Weighted clusters for the spin-1/2 Heisenberg model in a field on a partly diamond-decorated trellis lattice, J = (1, 1, 1, 1), h = 1

Spins 1/2 sit on the infinite trellis lattice with each bond of one kind replaced by a bonded pair of sites, each joined to both its ends. Its 2D cell has six sites (A1, A2, B1 to B4), and B1(−1,0) is B1 shifted by (−1,0) cells. Each cell's 13 bonds form four symmetry classes:
class 1, J₁ = 1: A1–B1, A1–B1(−1,0), A1–B2, A1–B2(−1,0), A2–B3, A2–B3(−1,0), A2–B4, A2–B4(−1,0) (making one-dimensional strands)
class 2, J₂ = 1: B1–B2, B3–B4 (making dimers)
class 3, J₃ = 1: A1–A2, A1–A2(1,0) (original bonds, making chains)
class 4, J₄ = 1: A1–A2(0,1) (original bonds, making dimers)
H = Σ J Sᵢ·Sⱼ − h Σ Sᶻᵢ counts each bond once, with h = 1 and ħ = 1. Bound the ground-state energy per site, e.

Bounds are rounded outwards (lower ones down, upper ones up), and the levels in the term-by-term sum down. Unless stated otherwise, gaps and percentages come from the printed numbers.

Let c₁, c₂, c₃, c₄ be the means of ⟨S·S⟩ over each class and m(A), m(B) those of ⟨Sᶻ⟩ over each letter's sites. Then e = (4/3)c₁ + (1/3)c₂ + (1/3)c₃ + (1/6)c₄ − (1/3)m(A) − (2/3)m(B). Let each bond take the field (1/7)|J| from an A site and (1/3)|J| from a B site. One bond splits by its total Sᶻ, with levels −0.25 ± √(0.5² + (2/21)²), 1/84, 41/84 in class 1; −0.75, 0.25, −1/12, 7/12 in class 2; −0.75, 0.25, 3/28, 11/28 in classes 3 and 4. Term by term, e ≥ −(4/3) × 0.759 − (5/6) × 0.75 = −1.6370.

Any state bounds e from above. These repeat a unit along the given cell vectors, perhaps with commuting or disjoint gates on top, so that interval arithmetic can evaluate them on the infinite lattice.
optimized unit | repeated by | e ≤
six unentangled spins | (1,0) (0,1) | −0.5169
six spins with 13 commuting gates exp(−iθSᶻSᶻ), one a bond, in local axes | (1,0) (0,1) | −0.6043
one 16-site and one 2-site cluster | (2,−1) (1,1) | −0.5880
one 16-site and one 2-site cluster joined by three 4-site gates | (3,0) (1,−1) | −0.6094

For Anderson's cluster bound, spread one cell's total couplings, 8 for c₁, 2 for c₂, 2 for c₃, 1 for c₄, −2 for m(A) and −4 for m(B), over the matching terms in a cluster, to make an operator W. Averaged over its symmetry copies, ⟨W⟩ = 6e in the ground state, so e ≥ λ/6 for its lowest eigenvalue λ. The weights can be tuned, and other terms added with weights that cancel over equivalent places, since neither changes that average. These are five of 38 clusters tried with tuned weights, each the best trade-off of bound and simplicity in its size range, except IV, picked as a weaker contrast:
I, a triangle with four of its six neighbours: A1, B1, B2, A2(1,0), A2(0,1), B1(−1,0), B2(−1,0)
II, a triangle with its six neighbours: A1, B1, B2, A1(1,0), A2(1,0), A2(0,1), A2, B1(−1,0), B2(−1,0)
III, A1 with its seven neighbours and four further sites: A1, A2(0,1), A2, A2(1,0), B3, B4, A1(1,0), A1(−1,0), B1, B2, B1(−1,0), B2(−1,0)
IV, a hexagon with six of its 26 neighbours: A1, A2, A1(−1,0), A2(−1,1), A1(−1,1), A2(0,1), A1(0,−1), A2(−1,2), B1(−1,0), B2(−1,0), B3(−1,1), B4(−1,1)
V, A1 with its seven neighbours and six further sites: A1, A2(0,1), A2, A2(1,0), B3, B4, A1(1,0), A1(−1,0), B1, B2, B1(−1,0), B2(−1,0), A1(0,−1), A1(1,−1)

The table has certified lower bounds on e, with the number of free weights in brackets. The gap is from a row's best bound to the best trial state's energy, relative to that energy's magnitude, 0.6094.
cluster | sites | bonds by class | equal weights | tuned weights | added pair terms | added three-site terms | gap | seconds
I | 7 | 4+2+1+1 | −0.9176 | −0.6925 (5) | −0.6925 (11) | −0.6925 (29) | 14% | 0.7
II | 9 | 6+2+3+1 | −0.8992 | −0.6609 (10) | −0.6553 (30) | −0.6537 (104) | 7.3% | 6
III | 12 | 12+3+4+1 | −0.7369 | −0.6534 (8) | −0.6487 (22) | −0.6470 (86) | 6.2% | 21
IV | 12 | 8+2+4+4 | −0.8415 | −0.7318 (3) | −0.7303 (7) | −0.7297 (15) | 20% | 6
V | 14 | 12+3+4+3 | −0.7482 | −0.6524 (10) | −0.6420 (38) | not run | 5.3% | 20
On V, tuned weights close 69% of the gap from −0.7482 and added pair terms 7.5%. The 9 sites of II beat the 12 of IV by 0.076.

Number the sites of III from 1 to 12. Each row's terms share its weight evenly.
for | terms | equal weight | mean in a ground state of that W | tuned weight
c₁ | 1–9, 1–10, 1–11, 1–12 | 8/3 | −0.282 | 6.25
c₁ | 3–5, 3–6, 4–5, 4–6 | 8/3 | −0.289 | 0.43
c₁ | 7–9, 7–10, 8–11, 8–12 | 8/3 | −0.399 | 1.32
c₂ | 5–6 | 2/3 | 0.250 | 0.14
c₂ | 9–10, 11–12 | 4/3 | 0.250 | 1.86
c₃ | 1–3, 1–4 | 1 | −0.228 | 2.01
c₃ | 3–8, 4–7 | 1 | −0.313 | −0.01
c₄ | 1–2 | 1 | −0.423 | 1
m(A) | 1 | −1/3 | −0.281 | −1.8
m(A) | 2 | −1/3 | 0.409 | 0.17
m(A) | 3, 4 | −2/3 | 0.121 | 0.17
m(A) | 7, 8 | −2/3 | −0.239 | −0.54
m(B) | 5, 6 | −4/3 | 0.263 | −0.22
m(B) | 9, 10, 11, 12 | −8/3 | 0.396 | −3.78
Equal weights let m(A) be −0.281 on site 1 but 0.409 on the equivalent site 2. Tuning gives these two terms the weights −1.8 and 0.17, and both means become −0.066 in a mixture of the tuned W's lowest states. For total Sᶻ = −1, 0, 1, 2, 3, W's lowest levels are −3.5826, −3.8294, −3.9207, −3.9199, −3.8333, and no other sector goes below the least of them. With these rounded weights, interval Cholesky factorization proves W ≥ −3.9207, so e ≥ −0.6535. The table's −0.6534 comes from a separate certificate, with the weights tuned to seven decimals.

That optimum still tells apart operators that the lattice makes equivalent. Added terms equalize the sets (a), (b) and (c) in turn, each the best of up to four tried, using three of the 14 further free weights.
set | added terms | mean just before its turn | weight
(a) | SˣSˣ + SʸSʸ on 1–5, 1–6 | 0.126 | −0.628
(a) | SˣSˣ + SʸSʸ on 3–11, 3–12, 4–9, 4–10 | 0.159 | 0.628
(b) | SˣSˣ + SʸSʸ on 1–7, 1–8 | 0.196 | −0.245
(b) | SˣSˣ + SʸSʸ on 3–4 | 0.246 | 0.245
(c) | Sᶻ₁Sᶻ₃, Sᶻ₁Sᶻ₄ | −0.048 | −0.441
(c) | Sᶻ₄Sᶻ₇, Sᶻ₃Sᶻ₈ | −0.036 | 0.441
The 14 earlier weights are now 6.347, 0.52, 1.133, 0.29, 1.71, 2.191, −0.191, 1, −1.763, 0.168, 0.05, −0.455, −0.575, −3.425. With this rounding, W ≥ −3.8981, so e ≥ −0.6497, a gain of 0.0038. With unrounded weights, the three steps bring 52.1%, 29.5% and 18.4% of the gain. The table's −0.6487 comes from a separate certificate, with all 22 free weights tuned to seven decimals.

The best lower bound is the table's entry for V with added pair terms, whose certificate isn't printed. So −0.6420 ≤ e ≤ −0.6094, which is 0.0925 to 0.1251 below the unentangled state's −0.5169.
uncertified mean | optimum of cluster V | best trial state | difference × coefficient in e
c₁ | −0.2842 | −0.2813 | 0.0039
c₂ | 0.2164 | 0.2500 | 0.0112
c₃ | −0.2621 | −0.2458 | 0.0054
c₄ | −0.2722 | −0.1797 | 0.0154
m(A) | −0.0644 | −0.0730 | 0.0029
m(B) | 0.3358 | 0.3453 | −0.0063
The last column adds up to 0.0325, which differs from cluster V's gap of 0.0326 owing to rounding.

Retuning cluster III, without added terms, at other values of h gives these bounds, beside some of its uncertified means:
h | e ≥ | m(A) | m(B)
0.25 | −0.5316 | −0.03 | 0.16
0.5 | −0.5627 | −0.05 | 0.25
0.75 | −0.6042 | −0.06 | 0.30
1.25 | −0.7094 | −0.05 | 0.38
1.5 | −0.7693 | −0.05 | 0.39
2 | −0.9001 | −0.01 | 0.43
Used as a trial state at another h, the original ground state has energy e + (−(1/3)m(A) − (2/3)m(B))(h − 1), which can't be below that row's bound. Since e ≤ −0.6094, h = 2 gives (1/3)m(A) + (2/3)m(B) ≤ (−0.9001 + 0.6094)/(−1) ≤ 0.291 and h = 0.25 gives (1/3)m(A) + (2/3)m(B) ≥ (−0.5316 + 0.6094)/0.75 ≥ 0.103.